Quantum energy of scalar vibrations on a two-dimensional net with coordination 5, 6 and 7 at T = 1/4

The infinite net has sites A, B and C in each cell (r₁,r₂). The bonds are A–A(1,0), A–B, A–C, A–C(−1,0), A–C(0,−1), B–B(1,0), B–C, B–C(−1,0), C–C(1,0) and their translates, where a bare letter means cell 0. Each site has one displacement u, with mass 1. Bonds have energy ½κ(u − u′)², with κ = 1 on every bond. With ħ and Boltzmann's constant 1, bound W, the excess of the quantum over the classical mean energy per mode.

Bounds are rounded outwards (lower ones down, upper ones up), and the gaps between them come from the printed numbers.

W is the mean of g = T(y coth y − 1), y = 2√x, over the eigenvalues x = ω² of D, the matrix of force constants. As a sum of 2Tx/(x + ν²) over Matsubara frequencies ν, g(x) has derivatives of alternating sign. The absolute entries of D map the site weights (2, 1, 2) to (23, 13, 26), at most 13 times as much, so x ≤ 13.

Summing the squares in a row of Dᵏ gives the diagonal of D²ᵏ.
At A, D²: 6² + 6×1² = 42; D⁴: 42² + 13² + 2×11² + 2×10² + 9² + 2×3² + 4×2² + 8×1² = 2498; D⁶: 316² + 141² + 2×106² + 2×88² + 73² + 2×43² + 2×36² + 2×31² + 6×15² + 2×14² + 2×6² + 10×3² + 2² + 8×1² = 173154.
At B, D²: 5² + 5×1² = 30; D⁴: 30² + 5×9² + 2×3² + 2×2² + 5×1² = 1336; D⁶: 195² + 73² + 4×72² + 2×43² + 2×28² + 16² + 2×14² + 2×12² + 2×6² + 2×4² + 4×3² + 2² + 10×1² = 70446.
At C, D²: 7² + 7×1² = 56; D⁴: 56² + 13² + 2×12² + 2×10² + 2×9² + 6×2² + 7×1² = 3986; D⁶: 467² + 141² + 2×128² + 2×88² + 2×72² + 2×36² + 2×31² + 2×28² + 5×16² + 2×15² + 2×4² + 10×3² + 2×2² + 8×1² = 304544.

For k = 0, 1, …, the moments mₖ = ⟨xᵏ⟩ begin 1, 6, 128/3, 326, 7820/3, 21546, 548144/3, 4743946/3. The means of (13 − x)xᵏ begin 7, 106/3, 686/3, 4894/3, 37022/3, 292150/3.

A Gauss, Radau or Lobatto rule replaces the spectrum by a few weighted nodes with the same moments up to order K, fixing none, one or both ends of x's range as nodes. The others are the roots of a polynomial that is orthogonal under the weight which vanishes at those ends. The rule integrates a Hermite interpolant of g, whose remainder has one sign, so rules with a node at 0 give lower bounds and the others upper bounds.
K = 1: Lobatto gives (7/13) g(0) + (6/13) g(13), so W ≥ 0.716.
   Gauss gives g(6), so W ≤ 0.975.
K = 2: Radau gives (5/32) g(0) + (27/32) g(64/9), so W ≥ 0.914.
   Radau gives (147/167) g(106/21) + (20/167) g(13) ≈ 0.769 + 0.186, so W ≤ 0.955.
K = 3: Lobatto gives 0.1185 g(0) + 0.83631 g(343/53) + (305/6747) g(13) ≈ 0 + 0.85477 + 0.07019, so W ≥ 0.924.
   Gauss, from the roots of 6x² − 63x + 122, gives 0.3605 g((63 − √1041)/12) + 0.63947 g((63 + √1041)/12) ≈ 0.1993 + 0.7410, so W ≤ 0.941.
K = 4: Radau, from the roots of 305x² − 3894x + 11119, gives 0.069101 g(0) + 0.45157 g(4.3112) + 0.479324 g(8.45597) ≈ 0 + 0.35615 + 0.57710, so W ≥ 0.9332.
   Radau, from the roots of 1585x² − 15029x + 24084, gives 0.28312 g(2.0425) + 0.7010 g(7.440) + 0.01591 g(13) ≈ 0.1329 + 0.7808 + 0.0247, so W ≤ 0.9384.
K = 5: Lobatto, from the roots of 2007x² − 23627x + 60244, gives 0.05851 g(0) + 0.37163 g(3.7345) + 0.5635 g(8.038) + 0.006386 g(13) ≈ 0 + 0.2665 + 0.6579 + 0.0099, so W ≥ 0.9343.
   Gauss, from the roots of 2305x³ − 36210x² + 155237x − 137892, gives 0.1636 g(1.197) + 0.49913 g(5.6205) + 0.33726 g(8.8918) ≈ 0.0509 + 0.4670 + 0.4185, so W ≤ 0.9364.
K = 6: Radau, from the roots of 11491x³ − 202844x² + 1058963x − 1501414, gives 0.0374629 g(0) + 0.196652 g(2.297) + 0.498534 g(6.2418) + 0.267351 g(9.1138) ≈ 0 + 0.10055 + 0.49818 + 0.33672, so W ≥ 0.93545.
   Radau, from the roots of 68732x³ − 1021717x² + 4078845x − 3230196, gives 0.14486947 g(1.0473579) + 0.44783316 g(5.2173499) + 0.40529774 g(8.6005224) + 0.001999634 g(13) ≈ 0.04042744 + 0.39961132 + 0.49298632 + 0.00310499, so W ≤ 0.93614.

Gaps are relative to the last row's midpoint, W ≈ 0.936, and some odd K are skipped.
K | W ≥ | W ≤ | gap/W
6 | 0.93545 | 0.93614 | 0.074%
7 | 0.93560 | 0.93590 | 0.032%
8 | 0.935763 | 0.935859 | 0.010%
10 | 0.935797 | 0.935812 | 0.0016%
12 | 0.9358028 | 0.9358048 | 0.00021%
13 | 0.93580316 | 0.93580393 | 8.2×10⁻⁵%
These rules and 20 exact moments took 0.09 s. The Wigner–Kirkwood series begins 2 − 512/135 + 10432/945 − 100096/2835 ≈ −26.06, with growing terms. Over a range of T, K = 8 gives:
T | W ≥ | W ≤
1 | 0.449736 | 0.449737
1/2 | 0.719586 | 0.719587
1/4 | 0.935763 | 0.935859
1/8 | 1.0566 | 1.0578
1/16 | 1.1178 | 1.1202

The derivatives of √x and ln x alternate too, so the K = 13 rules put the zero-point energy per mode at 1.1809 ≤ ⟨ω⟩/2 ≤ 1.1820. For the classical free energy T⟨ln(ω/T)⟩ they give only the upper bound 0.5474, since the lower rule has a node at ω = 0.